Ground-state bootstrap of a chain of double wells

On the whole of ℝ³, with ħ = 1, H = ½(p_x² + p_y² + p_z²) + V and
  V = −0.5(x² + y² + z²) + 0.1(x⁴ + y⁴ + z⁴) + 3y²z² + 0.5(x − y)² − 0.25x².
Bound the ground energy E₀ on both sides.

Bounds, including derived ones, are rounded outwards (lower ones down, upper ones up). Widths and growth factors come from the printed numbers.

Expanded, V = 0.1x⁴ + 0.1y⁴ + 3y²z² + 0.1z⁴ − 0.25x² − xy − 0.5z². The ground state is invariant under z → −z and (x, y) → (−x, −y). The partial derivatives of V are
  V_x = 0.4x³ − 0.5x − y
  V_y = 0.4y³ + 6yz² − x
  V_z = 6y²z + 0.4z³ − z
Stationarity, ⟨[H, O]⟩ = 0, gives
  O = xp_x: ⟨p_x²⟩ = 0.4⟨x⁴⟩ − 0.5⟨x²⟩ − ⟨xy⟩
  O = yp_y: ⟨p_y²⟩ = 0.4⟨y⁴⟩ + 6⟨y²z²⟩ − ⟨xy⟩
  O = zp_z: ⟨p_z²⟩ = 6⟨y²z²⟩ + 0.4⟨z⁴⟩ − ⟨z²⟩
  O = xp_y − yp_x: −0.4⟨x³y⟩ + 0.4⟨xy³⟩ + 6⟨xyz²⟩ − ⟨x²⟩ + 0.5⟨xy⟩ + ⟨y²⟩ = 0
So E₀ = ⟨ε⟩, with ε = 0.3x⁴ + 0.3y⁴ + 9y²z² + 0.3z⁴ − 0.5x² − 2xy − z².

Every state has ⟨O†O⟩ ≥ 0, and the ground state also has ⟨O†[H, O]⟩ ≥ 0, as O cannot lower its energy. For O = ∂_x + W, with a polynomial W, these are ⟨P⟩ ≥ 0 and ⟨N⟩ ≥ 0, where
  P = xV_x + W² − W_x, N = ½V_xx − 2WV_x + 0.5|∇W|², and likewise in the other variables.

From below:
  O = ∂_x + 0.6x − 0.6y: P₁ = 0.4x⁴ − 0.14x² − 1.72xy + 0.36y² − 0.6
  O = ∂_y − 0.6x + 0.9y: P₂ = 0.4y⁴ + 6y²z² + 0.36x² − 2.08xy + 0.81y² − 0.9
  O = ∂_z + 0.6z: P₃ = 6y²z² + 0.4z⁴ − 0.64z² − 0.6
  ε − 0.5P₁ − 0.5P₂ − 0.5P₃ = 0.1x⁴ + 0.1y⁴ + 3y²z² + 0.1z⁴ − 0.61x² − 0.1xy − 0.585y² − 0.68z² + 1.05
This equals −1.1 + Σ vᵀGv, where the positive pivots of G's Gaussian elimination show that it is a sum of squares:
  v = (z², y², xy, x², 1), G = [0.1, 0.09, 0.0144, −0.0007, −0.34; 0.09, 0.1, 0, −0.0081, −0.2925; 0.0144, 0, 0.0162, 0, −0.05; −0.0007, −0.0081, 0, 0.1, −0.305; −0.34, −0.2925, −0.05, −0.305, 2.15], pivots ≈ 0.10, 0.019, 0.0053, 0.092, 0.033
  v = (yz, xz), G = [2.82, −0.0144; −0.0144, 0.0014], pivots ≈ 2.8, 0.0013
Hence E₀ ≥ −1.1.

From above:
  O = ∂_x + 1.1x − 0.3y: N₄ = −0.88x⁴ + 0.24x³y + 1.7x² + 1.9xy − 0.6y² + 0.4
  O = ∂_y − 0.3x + 4.3y: N₅ = 0.24xy³ + 3.6xyz² − 3.44y⁴ − 51.6y²z² − 0.6x² + 8.6xy + 0.6y² + 3z² + 9.29
  O = ∂_z + 3z: N₆ = −36y²z² − 2.4z⁴ + 3y² + 6.6z² + 4
  −ε − 0.46N₄ − 0.1N₅ − 0.14N₆ = 0.1048x⁴ − 0.1104x³y − 0.024xy³ − 0.36xyz² + 0.044y⁴ + 1.2y²z² + 0.036z⁴ − 0.222x² + 0.266xy − 0.204y² − 0.224z² − 1.673
This equals −2.3 + Σ vᵀGv:
  v = (z², y², xy, x², 1), G = [0.036, 0.0375, −0.014, −0.012595, −0.112; 0.0375, 0.044, −0.012, −0.02318, −0.102; −0.014, −0.012, 0.04636, −0.0552, 0.133; −0.012595, −0.02318, −0.0552, 0.1048, −0.111; −0.112, −0.102, 0.133, −0.111, 0.627], pivots ≈ 0.036, 0.0049, 0.040, 0.0039, 0.054
  v = (yz, xz), G = [1.125, −0.166; −0.166, 0.02519], pivots ≈ 1.1, 7.0×10⁻⁴
Hence E₀ ≤ 2.3.

Give weight 1 to x, y and z and weight 2 to each momentum. Both conditions, for all O up to a total weight, and stationarity, for products of two such O, form a semidefinite program in the moments. Its least and greatest ⟨H⟩ bound E₀, and its duals are checked exactly. The width between the bounds is relative to the zero-point energy, E₀ − min V ≈ 2.81.

constraints | free moments | lower | upper | width | seconds
⟨V⟩ with position moments only | 13 | −1.9966 | none | — | 0.03
weight 2, without ⟨O†[H, O]⟩ ≥ 0 | 12 | −1.04 | none | — | 0.04
weight 2 (13 operators) | 12 | −1.04 | 2.14 | 1.1 | 0.07
weight 3 (32 operators) | 32 | 0.757 | 1.21 | 0.16 | 0.2
weight 4 (71 operators) | 65 | 0.8110 | 0.905 | 0.033 | 1
weight 5 (140 operators) | 129 | 0.813408 | 0.8170 | 0.0013 | 11
weight 6 (259 operators) | 225 | 0.8134671 | 0.813505 | 1.3×10⁻⁵ | 100

Trial states give E₀ ≤ 1.09 (Hartree product) and E₀ ≤ 0.8134703 (24 oscillator states a variable). The bootstrap's upper bound passes the first at weight 4.

With constraints left out at weight 4, each bound's distance from the opposite end of the best interval, [0.8134671, 0.8134703], grows by the factor in brackets:

restriction | lower | upper
momenta appear in no product | 0.731 (×33) | 1.94 (×12)
no product of two momenta | 0.802 (×4.6) | 0.93 (×1.3)
no O above weight 2 mixes three variables | 0.8103 (×1.3) | 0.93 (×1.3)
⟨O†[H, O]⟩ ≥ 0 only to weight 3, stationarity kept | 0.757 (×23) | 1.21 (×4.3)
no O of weight 4 acts on y | 0.795 (×7.5) | 1.14 (×3.6)

The same constraints bound other means. The further columns are uncertified.

mean of | certified at weight 4 | a loose optimum at weight 2, without ⟨O†[H, O]⟩ ≥ 0 | Hartree product state
x² | [1.27, 1.74] | 3.266 | 1.03
y² | [0.55, 0.74] | 2.25 | 0.33
z² | [0.384, 0.461] | 0.89 | 0.42
xy | [0.47, 0.79] | 2.34 | 0.091
y²z² | [0.144, 0.165] | 0 within 10⁻⁴ | 0.14
x²z² | [0.47, 0.64] | 2.77 | 0.43
x⁴ | [3.6, 5.5] | 10.68 | 2.43
p_x² | [0.35, 0.55] | 0.30 | 0.37

The loose optimum has ⟨x⁴⟩/⟨x²⟩² = 1.00, as if |x| took a single value, while the true ratio is in [1.1, 3.5]. The covariance of x and y is in [0.47, 0.79], so they are correlated. The harmonic approximation min V + ½Σω, with min V ≈ −1.997 and ω ≈ 1.58, 2.13, 3.97, gives 1.843, which is provably too high.